Rydberg blockade on a 19-site fragment of the simple cubic lattice, at detuning Δ = 0

Among 19 atoms, the blockaded pairs are 1–2, 1–3, 1–8, 2–4, 2–9, 3–4, 3–11, 4–12, 5–6, 5–8, 5–13, 6–9, 6–14, 7–8, 7–10, 7–15, 8–9, 8–11, 8–16, 9–12, 9–17, 10–11, 10–18, 11–12, 11–19, 13–14, 13–16, 14–17, 15–16, 15–18, 16–17, 16–19, 18–19. No such pair may be doubly excited. In units of half the Rabi frequency, H = −Σ σˣᵢ − Δk on the allowed configurations, where k counts excited atoms and Δ = 0. Bound the lowest energy E₀.

Bounds, including those on Hψ/ψ, ⟨k⟩ and the cliques' levels, are rounded outwards (lower ones down, upper ones up). Widths come from the printed bounds.

Keeping the blockade only inside the cliques {1,8}, {2,9}, {3,4}, {5,13}, {6,14}, {7,10}, {11,12}, {15,18}, {16,17}, {19} enlarges the space, which can only lower the energy. Each clique is then a superatom whose drive grows as √size, with lowest level −√2 > −1.415 and −√1 = −1, so E₀ ≥ −9×1.415 − 1 = −13.735.

Off-diagonal elements are ≤ 0, so E₀ ≥ min Hψ/ψ for any ψ > 0 (Barta). The N(k) configurations with k excitations leave at most F(k) atoms free to be excited. Take ψ = 0.73ᵏ. Then Hψ/ψ (last column) is lowest for an excited set that leaves the most free:
k | N | such a set | its free atoms | F | −k/0.73 − 0.73F ≥
0 | 1 | {} | {1…19} | 19 | −13.87
1 | 19 | {1} | {4,5,6,7,9…19} | 15 | −12.32
2 | 138 | {1,4} | {5,6,7,9,10,11,13…19} | 13 | −12.23
3 | 498 | {2,3,12} | {5,6,7,8,10,13…19} | 12 | −12.87
4 | 973 | {2,3,6,12} | {7,8,10,13,15…19} | 9 | −12.05
5 | 1068 | {1,4,5,9,14} | {7,10,11,15,16,18,19} | 7 | −11.96
6 | 682 | {2,3,6,12,13,17} | {7,8,10,15,18,19} | 6 | −12.6
7 | 264 | {2,3,6,8,12,13,17} | {10,15,18,19} | 4 | −12.51
8 | 66 | {2,3,6,8,10,12,13,15} | {17,19} | 2 | −12.42
9 | 11 | {2,3,6,8,10,12,13,15,17} | {19} | 1 | −13.06
10 | 1 | {2,3,6,8,10,12,13,15,17,19} | {} | 0 | −13.7
So this ψ gives E₀ ≥ −13.87. From above, ψ = 0.65ᵏ weights the rows by N×0.4225ᵏ ≈ 1, 8.03, 24.6, 37.6, 31.0, 14.4, 3.88, 0.634, 0.0670, 0.00472, 0.000181. The unrounded weights give ⟨k⟩ ≥ 3.252, so E₀ ≤ −(2/0.65)⟨k⟩ ≤ −10.00.

Now let ψ be any function of k. Barta gives E₀ ≥ −12.32 if every ratio r(k) = ψ(k+1)/ψ(k) has F(k)r(k) ≤ 12.32 − k/r(k−1). Rounding each down:
  r(0) = 12.32/19 → 0.6484
  r(1) = (12.32 − 1/0.6484)/15 → 0.7185
  r(2) = (12.32 − 2/0.7185)/13 → 0.7335
  r(3) = (12.32 − 3/0.7335)/12 → 0.6858
  r(4) = (12.32 − 4/0.6858)/9 → 0.7208
  r(5) = (12.32 − 5/0.7208)/7 → 0.769
  r(6) = (12.32 − 6/0.769)/6 → 0.7529
  r(7) = (12.32 − 7/0.7529)/4 → 0.7556
  r(8) = (12.32 − 8/0.7556)/2 → 0.8661
  r(9) = (12.32 − 9/0.8661)/1 → 1.9285
and finally 12.32 − 10/1.9285 ≈ 7.1 ≥ 0. This is a tridiagonal eigenproblem with squared off-diagonals (k+1)F(k) = 19, 30, 39, 48, 45, 42, 42, 32, 18, 10. Rayleigh's upper bound replaces F(k) by its mean (k+1)N(k+1)/N(k), giving 19, 2²×138/19 ≈ 29.1, 3²×498/138 ≈ 32.5, 4²×973/498 ≈ 31.3, 5²×1068/973 ≈ 27.4, 6²×682/1068 ≈ 23.0, 7²×264/682 ≈ 19.0, 8²×66/264 ≈ 16.0, 9²×11/66 ≈ 13.5, 10²×1/11 ≈ 9.09.

Or each excited atom brings its own factor:
atoms | neighbours | factor | true occupation ≈
1, 5, 7 | 1: {2,3,8} | 0.67 | 0.06
2, 3, 6, 10, 13, 15 | 2: {1,4,9} | 0.74 | 0.37
4, 14, 18 | 4: {2,3,12} | 0.67 | 0.05
12, 17, 19 | 12: {4,9,11} | 0.74 | 0.40
9, 11, 16 | 9: {2,6,8,12,17} | 0.67 | 0.02
8 | 8: {1,5,7,9,11,16} | 0.74 | 0.30
Of the 3721 configurations, none is worse than the first of these three:
  {2,3,6,8,10,12,13,15,17,19} excited, none free: −10/0.74 ≥ −13.514
  {1,4,5,7,9,11,14,16,18} excited, none free: −9/0.67 ≥ −13.433
  none excited, all free: −9×0.67 − 10×0.74 ≥ −13.430
So E₀ ≥ −13.514, against −13.87 with one factor.

Barta's and Rayleigh's bounds, each optimized separately, with parameters counted after symmetry and widths relative to the 10.4331 that driving provably gains:
  ψ(k), from the two tridiagonal eigenvalues (10 parameters): [−12.3161, −10.0552], 22%
  a factor per excited atom (6 parameters): [−13.4537, −10.3747], 30%
  × a function of k (15 parameters): [−12.1358, −10.3868], 17%
  × a factor per free atom (21 parameters, 0.2 s): [−10.7983, −10.4244], 3.6%
  × second-neighbour pair factors (34 parameters, 0.3 s): [−10.6514, −10.4257], 2.2%
  eigenvector (all 3721 configurations): [−10.4332, −10.4331]

Eigenvectors also give E₀ ≥ −9.5194 at Δ = −0.25 and −11.5724 at 0.25. By concavity in Δ, the ground state's ⟨k⟩ lies between 4(10.4331 − 9.5194) = 3.6548 and 4(11.5724 − 10.4331) = 4.5572.